The best order of 6 unequal ions in a linear harmonic trap

6 classical particles move on the x axis: 1 of kind A (charge q = 1, trap energy 0.5x²), 2 of kind B (charge q = 2, trap energy 0.5x²), 2 of kind C (charge q = 3, trap energy 0.5x²) and 1 of kind D (charge q = 9, trap energy 0.5x²). A pair at distance r adds qq′/r. Find the order in the ground state, and enclose its energy E₀.

Bounds, including the cost of other orders, are rounded outwards (lower ones down, upper ones up), and the closest rival's energy down and its slack up. Percentages come from the printed bounds.

Clusters first. Write each trap energy as kx²/2. The k total 6, so Lagrange's identity bounds the trap energy below by Σ_pairs kk′r²/12, and each pair can be minimized alone.
pair | number | energy | best r | minimum
AB | 2 | (1/12)r² + 2/r | 2.289 | 1.3104
AC | 2 | (1/12)r² + 3/r | 2.621 | 1.7171
AD | 1 | (1/12)r² + 9/r | 3.78 | 3.5717
BB | 1 | (1/12)r² + 4/r | 2.884 | 2.0801
BC | 4 | (1/12)r² + 6/r | 3.302 | 2.7257
BD | 2 | (1/12)r² + 18/r | 4.762 | 5.6696
CC | 1 | (1/12)r² + 9/r | 3.78 | 3.5717
CD | 2 | (1/12)r² + 27/r | 5.451 | 7.4293
So E₀ ≥ 52.37. The sum of a triple's three such pair energies has the minimum (certified as below) BAB 4.953 (×1), BAC 5.980 (×4), BAD 10.700 (×2), CAC 7.193 (×1), CAD 12.796 (×2), BBC 8.258 (×2), BBD 14.154 (×1), CBC 9.722 (×2), CBD 16.425 (×4), CCD 19.687 (×1). Each pair lies in 4 triples, and dividing the total by 4 gives E₀ ≥ 54.63. The 15 clusters of 4, divided by 6, give 57.25. The 6 clusters of 5, divided by 4, give 59.44.

In a fixed order each pair energy is convex in x′ − x, so it lies above its tangent at trial positions, a constant force qq′/r². The particles then decouple. With G the net force on one from the others, minimizing kx²/2 − Gx gives E ≥ E_trial − Σ (kx − G)²/(2k) for that whole order. Take CCBABD at −3.85, −1.97, −0.52, 0.44, 1.48, 4.43. For each later particle, a row gives the distance, the pair energy and the force on that particle.
C₁ | 1.88, 4.787234, 2.5464 | 3.33, 1.801802, 0.5411 | 4.29, 0.699301, 0.163 | 5.33, 1.125704, 0.2112 | 8.28, 3.26087, 0.3938
C₂ | 1.45, 4.137931, 2.8537 | 2.41, 1.244813, 0.5165 | 3.45, 1.73913, 0.5041 | 6.4, 4.21875, 0.6592
B₃ | 0.96, 2.083333, 2.1701 | 2, 2, 1 | 4.95, 3.636364, 0.7346
A₄ | 1.04, 1.923077, 1.8491 | 3.99, 2.255639, 0.5653
B₅ | 2.95, 6.101695, 2.0684
particle | G | kx | slack
C₁ | −3.8555 | −3.85 | 1.51×10⁻⁵
C₂ | −1.9871 | −1.97 | 0.000146
B₃ | −0.5099 | −0.52 | 5.10×10⁻⁵
A₄ | 0.4352 | 0.44 | 1.15×10⁻⁵
B₅ | 1.496 | 1.48 | 0.000128
D₆ | 4.4213 | 4.43 | 3.78×10⁻⁵
The rows' pair energies sum to 11.674911 + 11.340624 + 7.719697 + 4.178716 + 6.101695, and the trap adds 20.491350. The minimum for CCBABD is therefore in [61.50660, 61.50700].

trial for CCBABD | lower | upper | gap/E₀
equal spacing 1.7 from −4.25, matched to the equilibrium | 24 | 67 | 70%
equilibrium rounded to 0.1 | 61.17 | 61.54 | 0.60%
equilibrium rounded to 0.01 | 61.50660 | 61.50700 | 0.00065%
equilibrium rounded to 0.001 | 61.5069310 | 61.5069347 | 6.0×10⁻⁶%
Measured from the final upper bound, the cluster bounds leave 15%, 11%, 6.9% and 3.4%.

The closest rival, CCABBD, taken at −3.79, −1.89, −0.66, 0.29, 1.55, 4.49, has the unbalanced forces 0.026, −0.033, −0.016, 0.009, 0.014, 0.009, so it can't go below its energy less its slack, 61.5676 − 0.0012 = 61.5664. Certifying all 90 orders (up to reflection) at their equilibria, in interval arithmetic, took 0.2 s. The table has the lowest 14 and the highest two.
rank | order | spacings | E, at least
1 | CCBABD | 1.88, 1.45, 0.96, 1.04, 2.95 | 61.5069339
2 | CCABBD | 1.89, 1.23, 0.95, 1.26, 2.94 | 61.5675
3 | CBBACD | 1.72, 1.23, 0.96, 1.21, 3.16 | 61.891
4 | CCBBAD | 1.87, 1.45, 1.19, 0.99, 2.73 | 62.033
5 | CBCABD | 1.71, 1.40, 1.13, 1.05, 2.95 | 62.099
6 | CBABCD | 1.72, 1.03, 0.93, 1.45, 3.15 | 62.104
7 | CBACBD | 1.72, 1.03, 1.09, 1.44, 2.95 | 62.367
8 | CBCBAD | 1.70, 1.39, 1.37, 0.99, 2.74 | 62.67
9 | CBBCAD | 1.70, 1.23, 1.36, 1.14, 2.76 | 62.73
10 | CABBCD | 1.53, 0.93, 1.17, 1.45, 3.14 | 62.89
11 | CACBBD | 1.54, 1.07, 1.37, 1.26, 2.94 | 62.95
12 | CABCBD | 1.53, 0.92, 1.34, 1.44, 2.94 | 63.20
13 | BCBACD | 1.53, 1.44, 0.97, 1.21, 3.16 | 63.41
14 | BCABCD | 1.54, 1.22, 0.94, 1.45, 3.15 | 63.59
89 | ACDCBB | 0.99, 2.22, 2.29, 1.32, 1.32 | 79.69
90 | ABCDCB | 0.89, 1.28, 2.26, 2.28, 1.45 | 80.14
The first equilibrium's energy is at most 61.5069340. So 61.5069339 ≤ E₀ ≤ 61.5069340, and the ground state is CCBABD. Any inequivalent order costs at least 0.060 more, about 0.098% of E₀.